Ground-state bootstrap of three coupled Kerr oscillators with two-photon driving

Bosonic modes a, b and c have, with no cut-off on the number of quanta,
  H = a†²a² + 2a†a + 0.5(a†² + a²) + b†²b² + 2b†b + 0.5(b†² + b²) + c†²c² + 2c†c + 0.5(c†² + c²) − (a†b + b†a) − (b†c + c†b).
Bound its lowest eigenvalue E₀ on both sides.

Bounds, including derived ones, are rounded outwards (lower ones down, upper ones up). Widths and growth factors come from the printed numbers, and keep two significant digits.

Means are taken in a ground state, averaged over (a, b, c) → (−a, −b, −c), (a, c) → (c, a) and complex conjugation, so they are real. The equations of motion are
  [a, H] = 2a†a² + a† + 2a − b
  [b, H] = 2b†b² − a + b† + 2b − c
  [c, H] = 2c†c² − b + c† + 2c
Stationarity, ⟨[O, H]⟩ = 0, gives
  O = a²: 4⟨a†a³⟩ + 6⟨a²⟩ + 2⟨a†a⟩ − 2⟨ab⟩ + 1 = 0
  O = a†b: −2⟨a†b†a²⟩ + 2⟨b†²ab⟩ − ⟨a†a⟩ − ⟨c†a⟩ + ⟨b†b⟩ = 0
  O = ab: 2⟨a†a²b⟩ + 2⟨b†ab²⟩ − ⟨a²⟩ + 4⟨ab⟩ + 2⟨b†a⟩ − ⟨ac⟩ − ⟨b²⟩ = 0
  O = b²: 4⟨b†b³⟩ − 2⟨ab⟩ + 6⟨b²⟩ + 2⟨b†b⟩ − 2⟨bc⟩ + 1 = 0
  O = c²: 4⟨c†c³⟩ − 2⟨bc⟩ + 6⟨c²⟩ + 2⟨c†c⟩ + 1 = 0
No operator lowers the ground energy, so ⟨O†[H, O]⟩ ≥ 0:
  O = a: −2⟨a†²a²⟩ − ⟨a²⟩ − 2⟨a†a⟩ + ⟨b†a⟩ ≥ 0
  O = a†: 2⟨a†²a²⟩ + ⟨a²⟩ + 6⟨a†a⟩ − ⟨b†a⟩ + 2 ≥ 0
  O = b: −2⟨b†²b²⟩ + ⟨b†a⟩ − ⟨b²⟩ − 2⟨b†b⟩ + ⟨c†b⟩ ≥ 0
  O = b†: 2⟨b†²b²⟩ − ⟨b†a⟩ + ⟨b²⟩ + 6⟨b†b⟩ − ⟨c†b⟩ + 2 ≥ 0
  O = a†a: −2⟨a²⟩ + ⟨b†a⟩ ≥ 0
  O = a†b: 2⟨a†²b†a²b⟩ − 2⟨a†b†²ab²⟩ + ⟨a†b†a²⟩ + ⟨b†a²b⟩ − ⟨a†ab²⟩ + 4⟨a†b†ab⟩ + ⟨a†c†ab⟩ − ⟨b†²ab⟩ − 2⟨b†²b²⟩ + ⟨b†a⟩ − ⟨b²⟩ + ⟨c†b⟩ ≥ 0

For a short certificate, H equals −0.373 + Σ v†Gv, where the positive pivots of G's Gaussian elimination show that it is a sum of squares:
  v = (c², b², a², 1), G = [1, 0, 0, 0.2439; 0, 1, 0, 0.3084; 0, 0, 1, 0.2439; 0.2439, 0.3084, 0.2439, 0.21838], pivots ≈ 1.0, 1.0, 1.0, 0.0043
    v†Gv = a†²a² + b†²b² + c†²c² + 0.2439(a†² + a²) + 0.3084(b†² + b²) + 0.2439(c†² + c²) + 0.21838
  v = (c, b, a, c†, b†, a†), G = [1.94908, −1.032, −0.0172, 0.2561, 0.0172, 0; −1.032, 1.94722, −1.032, −0.0172, 0.1916, −0.0172; −0.0172, −1.032, 1.94908, 0, 0.0172, 0.2561; 0.2561, −0.0172, 0, 0.05092, 0.032, 0.0172; 0.0172, 0.1916, 0.0172, 0.032, 0.05278, 0.032; 0, −0.0172, 0.2561, 0.0172, 0.032, 0.05092], pivots ≈ 1.9, 1.4, 1.2, 3.3×10⁻⁴, 2.7×10⁻⁴, 3.3×10⁻⁴
    v†Gv = 0.2561(a†² + a²) + 2a†a − (a†b + b†a) + 0.1916(b†² + b²) + 2b†b − (b†c + c†b) + 0.2561(c†² + c²) + 2c†c + 0.15462
So E₀ ≥ −0.373.

By themselves, squares O†O with O above degree 2 add nothing, since their leading terms can't cancel. They count in the rows that impose both ⟨O†O⟩ ≥ 0 and ⟨O†[H, O]⟩ ≥ 0. The table has the least and greatest ⟨H⟩ that the constraints allow, for all O up to a degree, from exactly checked semidefinite duals. The width between them is relative to 0.237, the best upper bound's gain over the best coherent state, whose energy is about −0.117.

constraints | free moments | lower | upper | width | seconds
squares only | 46 | −0.368 | none | — | 0.09
both, degree 2 | 81 | −0.368 | −0.299 | 0.29 | 0.4
both, degree 3 | 272 | −0.3542116 | −0.35397 | 0.0010 | 15

A trial state with 18 oscillator states a mode gives E₀ ≤ −0.3542089. With constraints left out at degree 3, each bound's distance from the opposite end of the best interval, [−0.3542116, −0.3542089], grows by the factor in brackets:

restriction | lower | upper
O above degree 2 only annihilates | −0.3578 (×1300) | −0.300 (×220)
O above degree 2 has at most one creation operator | −0.354258 (×18) | −0.300 (×220)
no O above degree 2 mixes modes | −0.3554 (×440) | −0.333 (×88)
⟨O†[H, O]⟩ ≥ 0 only to degree 2, stationarity kept | −0.3542116 (×1.0) | −0.301 (×220)
⟨O†O⟩ only to degree 2 | −0.3617 (×2800) | −0.3519 (×9.6)

With ⟨H⟩ at most the trial state's energy, the constraints bound other means, beside uncertified values.

mean of | certified at degree 3 | an optimum with squares only
a†a | [0.07603, 0.07606] | 0.086
b†b | [0.11503, 0.11508] | 0.13
a†²a² | [0.05327, 0.05328] | 0.059
a†² + a² | [−0.45717, −0.45713] | −0.49
a†b + b†a | [0.16821, 0.16827] | 0.19
a†b† + ab | [−0.32930, −0.32924] | −0.38
a†b†ab | [0.03023, 0.03024] | 0.043

The best coherent state, rounded to a = 0.4i, b = 0.5i and c = 0.4i, gives E₀ ≤ −0.116. On the Fock states |0, 0, 0⟩, |0, 0, 2⟩, |0, 1, 1⟩, |0, 2, 0⟩, |2, 0, 0⟩,
  H = [0, 0.5√2, 0, 0.5√2, 0.5√2; 0.5√2, 6, −√2, 0, 0; 0, −√2, 4, −√2, 0; 0.5√2, 0, −√2, 6, 0; 0.5√2, 0, 0, 0, 6],
and the vector (1, −0.13, −0.09, −0.13, −0.11) gives E₀ ≤ −0.267. The ratio ⟨a†²a²⟩/⟨a†a⟩² is in [9.2081, 9.2171], so the quanta are bunched. The variance of a + a† is in [0.6948, 0.6950], below the vacuum's 1. The covariance of a†a and b†b is positive, in [0.02147, 0.02150].